Saturation field of competing exchange on the pendant-spin ruby lattice, J = (1, −2, 1)

Spins 1/2 sit on the infinite ruby lattice with one extra site hanging from every site. Its 2D cell has twelve sites (A1 to A6, B1 to B6), and A4(0,1) is A4 shifted by (0,1) cells. Each cell's 18 bonds form three symmetry classes:
class 1, J₁ = 1: A1–A3, A1–A6, A2–A4, A2–A5, A3–A6, A4–A5 (making triangles)
class 2, J₂ = −2: A1–A2, A1–A4(0,1), A2–A3(−1,0), A3–A5(0,1), A4–A6(−1,0), A5–A6 (making hexagons)
class 3, J₃ = 1: A1–B1, A2–B2, A3–B6, A4–B3, A5–B4, A6–B5 (to the pendant sites, making dimers)
H = Σ J Sᵢ·Sⱼ − h Σ Sᶻᵢ counts each bond once, with ħ = 1. Bound h*, the least h at which the fully polarized state is a ground state.

Bounds are rounded outwards (lower ones down, upper ones up), and a tiny safety margin can shift even round values. Gaps come from the printed bounds.

Let p₁, p₂, p₃ average the singlet projector Π = 1/4 − S·S by class, and n average ν = 1/2 − Sᶻ. A cell's energy exceeds the polarized state's by −6p₁ + 12p₂ − 6p₃ + 12hn. Since 0 ≤ Πᵢⱼ ≤ νᵢ + νⱼ, and the antiferromagnetic couplings sum to 3 at A1 and 1 at B1, h* ≤ 3.

Give a magnon, or one flipped spin, the amplitudes u = −7, −9, −7, 7, 7, 9, 2, 3, −2, −2, −3, 2 on A1, A2, A3, A4, A5, A6, B1, B2, B3, B4, B5, B6, changing sign with each step along the second axis. A bond's Π is then (Δu)²/2, and by class Σ(Δu)² is 4 × 16² = 1024, 4 × 2² = 16 and 4 × 9² + 2 × 12² = 612. So h* ≥ (1024 − 2 × 16 + 612)/(2 × 392) = 401/196 > 2.045.

This optimized state lies below the polarized one for h under its entry, by interval arithmetic.
state | h* ≥
one magnon, with Bloch phases (120°, −120°) per cell | 2.151
A search for compact bound states of two, three or four magnons found none that beats one magnon.

Spread the coefficients of −6p₁ + 12p₂ − 6p₃ + 12hn over a cluster to make an operator W, perhaps with added terms whose weights cancel over equivalent places. If W ≥ 0, then summing its symmetry copies shows that no state lies below the polarized one, so h* ≤ h. Here is one of 12 clusters tried with tuned weights, the best trade-off of bound and simplicity in its size range:
I, a square with two of its ten neighbours and two further sites: A1, A2, A5, A6, A3, A4, B3, B6
The table has the best h at which a search by Newton's method certified each, to 0.001, with the number of free weights in brackets.
cluster | sites | equal weights | tuned weights | added pair terms | added three-site terms | gap relative to 2.151 | seconds
I | 8 | 3.001 | 2.152 (2) | 2.152 (4) | 2.152 (5) | 0.046% | 1

At h = 2.16, number the sites of I from 1 to 8 and share out these weights evenly:
Π, class 1, total −6: −2 over 1–4, 2–3; −4 over 1–5, 2–6, 3–6, 4–5
Π, class 2, total 12: 12 over 1–2, 3–4
Π, class 3, total −6: −6 over 5–8, 6–7
ν, A sites, total 12.96: 6.06 over 1, 2, 3, 4; 6.9 over 5, 6
ν, B sites, total 12.96: 12.96 over 7, 8
With 1 to 6 flipped spins, W's lowest levels are 0.0035, 0.35, 1.4, 3.1, 5.5, 8.3, and no other sector of flipped spins goes below the least of them. Interval Cholesky factorization proves W ≥ 0.0035 outside the polarized state, where it vanishes, so h* ≤ 2.16. The table's 2.152 comes from a separate certificate at that h, with the weights tuned to seven decimals.

The best upper bound is the table's entry for I with tuned weights, whose certificate isn't printed. So 2.151 ≤ h* ≤ 2.152. The two sides are only 0.001 apart.